Local energies for Rydberg atoms with blockade on a star with four arms

The bonds ⟨ij⟩ are 1–2, 1–3, 1–4, 1–5. Each atom is 0 or 1 (excited, at energy δ), and bonded atoms are never both excited. Each allowed flip has amplitude −g. Enclose the lowest eigenvalue E₀ for
  (a) g = 1; δ = 1
  (b) g = 2 on site 1 and 1 elsewhere; δ = 0 on site 1 and −3 elsewhere
  (c) g = 1; δ = 2 on site 1 and 4 elsewhere

Bounds are rounded outwards (lower ones down, upper ones up). Percentages come from the rounded numbers as printed.

(a) No off-diagonal element is positive, so by Perron–Frobenius some ground state is nonnegative and has every symmetry. Up to the site permutations (2 3 4 5) and (2 3), the amplitudes (with their weights) are ψ₁ on 00000 (1), ψ₂ on 10000 (1), ψ₃ on 01000 (4), ψ₄ on 01100 (6), ψ₅ on 01110 (4), ψ₆ on 01111 (1). The weight w counts the configurations that share an amplitude. H is symmetric for the squared norm Σ wψ², and ⟨H⟩ = Σ wψ(Hψ)/Σ wψ². On the amplitudes, H acts as
  (Hψ)₁ = −ψ₂ − 4ψ₃
  (Hψ)₂ = −ψ₁ + ψ₂
  (Hψ)₃ = −ψ₁ + ψ₃ − 3ψ₄
  (Hψ)₄ = −2ψ₃ + 2ψ₄ − 2ψ₅
  (Hψ)₅ = −3ψ₄ + 3ψ₅ − ψ₆
  (Hψ)₆ = −4ψ₅ + 4ψ₆
The row sums are −5, 0, −3, −2, −1, 0, so E₀ ≥ −5 (Gershgorin).

For any positive ψ, the lowest level is a weighted average of the entry-by-entry ratios Hψ/ψ, as the overlap of ψ with that nonnegative ground state shows. So the least ratio is a lower bound (Barta), while ⟨H⟩ is an upper bound. ψ = (5, 2, 3, 2, 2, 2) gives Hψ = (−14, −3, −8, −6, −2, 0), with ratios of about −2.8, −1.5, −2.67, −3, −1, 0. The least gives E₀ ≥ −3, and ⟨H⟩ = (−70 − 6 − 96 − 72 − 16)/(25 + 4 + 36 + 24 + 16 + 4) = −260/109 ≤ −2.3853.

ψ = (19, 6, 11, 7, 5, 4) gives Hψ = (−50, −13, −29, −18, −10, −4), with ratios of about −2.63, −2.17, −2.64, −2.57, −2, −1. The least gives E₀ ≥ −29/11 ≥ −2.6364, and ⟨H⟩ = (−950 − 78 − 1276 − 756 − 200 − 16)/(361 + 36 + 484 + 294 + 100 + 16) = −3276/1291 ≤ −2.5375.

ψ = (53, 15, 30, 18, 11, 7) gives Hψ = (−135, −38, −77, −46, −28, −16), with ratios of about −2.55, −2.53, −2.57, −2.56, −2.55, −2.29. The least gives E₀ ≥ −77/30 ≥ −2.5667, and ⟨H⟩ = (−7155 − 570 − 9240 − 4968 − 1232 − 112)/(2809 + 225 + 3600 + 1944 + 484 + 49) = −7759/3037 ≤ −2.5548.

Hence −2.5667 ≤ E₀ ≤ −2.5548, a gap of 0.47% of the trial energy's depth below the best unsymmetrized configuration (at 0). Numerically (uncertified) E₀ ≈ −2.5549, so the lower bound has over 99% of the slack.

(b) Now
  (Hψ)₁ = −2ψ₂ − 4ψ₃
  (Hψ)₂ = −2ψ₁
  (Hψ)₃ = −ψ₁ − 3ψ₃ − 3ψ₄
  (Hψ)₄ = −2ψ₃ − 6ψ₄ − 2ψ₅
  (Hψ)₅ = −3ψ₄ − 9ψ₅ − ψ₆
  (Hψ)₆ = −4ψ₅ − 12ψ₆
The row sums are −6, −2, −7, −10, −13, −16, so E₀ ≥ −16.

ψ = (1, 1, 1, 1, 2, 6) gives Hψ = (−6, −2, −7, −12, −27, −80), with ratios of about −6, −2, −7, −12, −13.5, −13.33. The least gives E₀ ≥ −27/2 = −13.5, and ⟨H⟩ = (−6 − 2 − 28 − 72 − 216 − 480)/(1 + 1 + 4 + 6 + 16 + 36) = −201/16 = −12.5625.

ψ = (1, 1, 1, 2, 6, 19) gives Hψ = (−6, −2, −10, −26, −79, −252), with ratios of about −6, −2, −10, −13, −13.17, −13.26. The least gives E₀ ≥ −252/19 ≥ −13.2632, and ⟨H⟩ = (−6 − 2 − 40 − 312 − 1896 − 4788)/(1 + 1 + 4 + 24 + 144 + 361) = −7044/535 ≤ −13.1663.

ψ = (1, 1, 2, 6, 19, 62) gives Hψ = (−10, −2, −25, −78, −251, −820), with ratios of about −10, −2, −12.5, −13, −13.21, −13.23. The least gives E₀ ≥ −410/31 ≥ −13.2259, and ⟨H⟩ = (−10 − 2 − 200 − 2808 − 19076 − 50840)/(1 + 1 + 16 + 216 + 1444 + 3844) ≤ −13.2082.

Hence −13.2259 ≤ E₀ ≤ −13.2082, a gap of 1.5% of the trial energy's depth below the best unsymmetrized configuration (at −12). Numerically E₀ ≈ −13.2111, so the lower bound has 84% of the slack.

(c) Now
  (Hψ)₁ = −ψ₂ − 4ψ₃
  (Hψ)₂ = −ψ₁ + 2ψ₂
  (Hψ)₃ = −ψ₁ + 4ψ₃ − 3ψ₄
  (Hψ)₄ = −2ψ₃ + 8ψ₄ − 2ψ₅
  (Hψ)₅ = −3ψ₄ + 12ψ₅ − ψ₆
  (Hψ)₆ = −4ψ₅ + 16ψ₆
The row sums are −5, 1, 0, 4, 8, 12, so E₀ ≥ −5.

ψ = (6, 2, 2, 1, 1, 1) gives Hψ = (−10, −2, −1, 2, 8, 12), with ratios of about −1.67, −1, −0.5, 2, 8, 12. The least gives E₀ ≥ −5/3 ≥ −1.6667, and ⟨H⟩ = (−60 − 4 − 8 + 12 + 32 + 12)/(36 + 4 + 16 + 6 + 4 + 1) = −16/67 ≤ −0.2388.

ψ = (12, 4, 3, 1, 1, 1) gives Hψ = (−16, −4, −3, 0, 8, 12), with ratios of about −1.33, −1, −1, 0, 8, 12. The least gives E₀ ≥ −4/3 ≥ −1.3334, and ⟨H⟩ = (−192 − 16 − 36 + 32 + 12)/(144 + 16 + 36 + 6 + 4 + 1) = −200/207 ≤ −0.9661.

ψ = (76, 24, 17, 4, 1, 1) gives Hψ = (−92, −28, −20, −4, −1, 12), with ratios of about −1.21, −1.17, −1.18, −1, −1, 12. The least gives E₀ ≥ −23/19 ≥ −1.2106, and ⟨H⟩ = (−6992 − 672 − 1360 − 96 − 4 + 12)/(5776 + 576 + 1156 + 96 + 4 + 1) = −9112/7609 ≤ −1.1975.

Hence −1.2106 ≤ E₀ ≤ −1.1975, a gap of 1.1% of the trial energy's depth below the best unsymmetrized configuration (at 0). Numerically E₀ ≈ −1.1991, so the lower bound has 88% of the slack.